Anticommutation bounds for the Kitaev–Heisenberg model on an 11-site fragment of the honeycomb lattice

With Pauli matrices X, Y, Z on 11 sites, H is the sum of
−3XᵢXⱼ + YᵢYⱼ + ZᵢZⱼ on i–j = 2–6, 4–8, 7–10
XᵢXⱼ − 3YᵢYⱼ + ZᵢZⱼ on i–j = 1–4, 3–7, 9–10
XᵢXⱼ + YᵢYⱼ − 3ZᵢZⱼ on i–j = 2–3, 4–5, 6–9, 7–8, 10–11
Bound its lowest eigenvalue E₀.

Bounds, including those on the stars' eigenvalues, are rounded outwards (lower ones down, upper ones up). Percentages come from the printed bounds.

The 33 terms alone give E₀ ≥ −11×3 − 22×1 = −55. If strings P anticommute in pairs, (Σ cP)² = Σ c². Split H into such groups, and add up their minima:
  −3X₂X₆ − 3Z₂Z₃ ≥ −√18
  Y₂Y₆ + X₆X₉ ≥ −√2
  Z₂Z₆ + Y₂Y₃ ≥ −√2
  −3X₄X₈ − 3Y₁Y₄ − 3Z₄Z₅ ≥ −√27
  Y₄Y₈ + Z₁Z₄ + X₄X₅ ≥ −√3
  Z₄Z₈ + X₁X₄ + Y₄Y₅ ≥ −√3
  −3X₇X₁₀ − 3Y₃Y₇ − 3Z₇Z₈ ≥ −√27
  Y₇Y₁₀ + X₉X₁₀ − 3Z₁₀Z₁₁ ≥ −√11
  Z₇Z₁₀ + X₃X₇ + Y₇Y₈ ≥ −√3
  Z₃Z₇ + X₂X₃ ≥ −√2
  −3Y₉Y₁₀ − 3Z₆Z₉ ≥ −√18
  Z₉Z₁₀ + Y₁₀Y₁₁ ≥ −√2
  Y₆Y₉ ≥ −1
  X₇X₈ ≥ −1
  X₁₀X₁₁ ≥ −1
So E₀ ≥ −2×√18 − 4×√2 − 2×√27 − 3×√3 − √11 − 3×1 ≥ −36.048.

Halving some terms between two groups does better:
  −1.5X₂X₆ − 3Z₂Z₃ ≥ −√11.25
  −1.5X₂X₆ − 3Z₆Z₉ ≥ −√11.25
  0.5Y₂Y₆ + X₂X₃ ≥ −√1.25
  0.5Y₂Y₆ + X₆X₉ ≥ −√1.25
  0.5Z₂Z₆ + Y₂Y₃ ≥ −√1.25
  0.5Z₂Z₆ + Y₆Y₉ ≥ −√1.25
  −3X₄X₈ − 3Y₁Y₄ − 3Z₄Z₅ ≥ −√27
  Y₄Y₈ + Z₁Z₄ + X₄X₅ ≥ −√3
  Z₄Z₈ + X₁X₄ + Y₄Y₅ ≥ −√3
  −1.5X₇X₁₀ − 3Y₃Y₇ − 3Z₇Z₈ ≥ −4.5
  −1.5X₇X₁₀ − 3Y₉Y₁₀ − 3Z₁₀Z₁₁ ≥ −4.5
  0.5Y₇Y₁₀ + Z₃Z₇ + X₇X₈ ≥ −1.5
  0.5Y₇Y₁₀ + Z₉Z₁₀ + X₁₀X₁₁ ≥ −1.5
  0.5Z₇Z₁₀ + X₃X₇ + Y₇Y₈ ≥ −1.5
  0.5Z₇Z₁₀ + X₉X₁₀ + Y₁₀Y₁₁ ≥ −1.5
So E₀ ≥ −2×√11.25 − 4×√1.25 − √27 − 2×√3 − 2×4.5 − 4×1.5 ≥ −34.841.

Or split H into stars, each with half of each of one site's bonds. Their lowest eigenvalues are at least −1.501 for {1,5,11}, −2.373 for {2,3,6,8,9} and −3.062 for {4,7,10}, so E₀ ≥ −25.554.

From above, take a stabilizer state with Z₂Z₃ = Z₄Z₅ = Z₇Z₈ = Z₁₀Z₁₁ = +1 and Z₂Z₆ = Z₄Z₈ = Z₇Z₁₀ = Z₁Z₄ = Z₃Z₇ = Z₉Z₁₀ = −1. Then Z₆Z₉ = Z₂Z₆·Z₇Z₁₀·Z₃Z₇·Z₉Z₁₀·Z₂Z₃ = +1. The other 22 terms average 0, as each anticommutes with one of these (X₂X₆ with Z₂Z₃, Y₂Y₆ with Z₂Z₃, X₄X₈ with Z₁Z₄, Y₄Y₈ with Z₁Z₄, X₇X₁₀ with Z₃Z₇, Y₇Y₁₀ with Z₃Z₇, X₁X₄ with Z₄Z₈, Y₁Y₄ with Z₄Z₈, …). So E₀ ≤ −5×3 − 6×1 = −21.

A Lanczos vector on 2048 states certifies E₀ ≤ −23.00436. Relative to that upper bound, the groups are 51% off, the stars 11% and the stabilizer state 8.7%. A moment bound minimizes ⟨H⟩ requiring only ⟨O†O⟩ ≥ 0, for O in the span of 1 and:
  the 33 single Paulis (165 moments after symmetry): no gain over −55
  the 33 terms, knowing only which anticommute (Lovász): E₀ ≥ −34.615, 50% off
  the terms, with their true products (444 moments): E₀ ≥ −24.200, 5.2% off
  + all strings on a site or bond (1026 moments, 0.5 s): E₀ ≥ −23.539, 2.3% off
  + products of touching terms (4245 moments, 17 s): E₀ ≥ −23.032, 0.12% off

Uncertified means of each type of term:
term | Lovász | last relaxation | a ground state
XX on 2–6, 4–8, 7–10 | 0.507 | 0.297 | 0.285
YY on 2–6, 4–8, 7–10 | −0.507 | 0.263 | 0.258
ZZ on 2–6, 4–8, 7–10 | −0.507 | −0.899 | −0.909
XX on 1–4, 3–7, 9–10 | −0.578 | 0.368 | 0.366
YY on 1–4, 3–7, 9–10 | 0.578 | 0.378 | 0.370
ZZ on 1–4, 3–7, 9–10 | −0.578 | −0.940 | −0.951
XX on 2–3, 4–5, 6–9, … | −0.734 | −0.004 | 0.010
YY on 2–3, 4–5, 6–9, … | −0.734 | −0.056 | −0.057
ZZ on 2–3, 4–5, 6–9, … | 0.734 | 0.870 | 0.878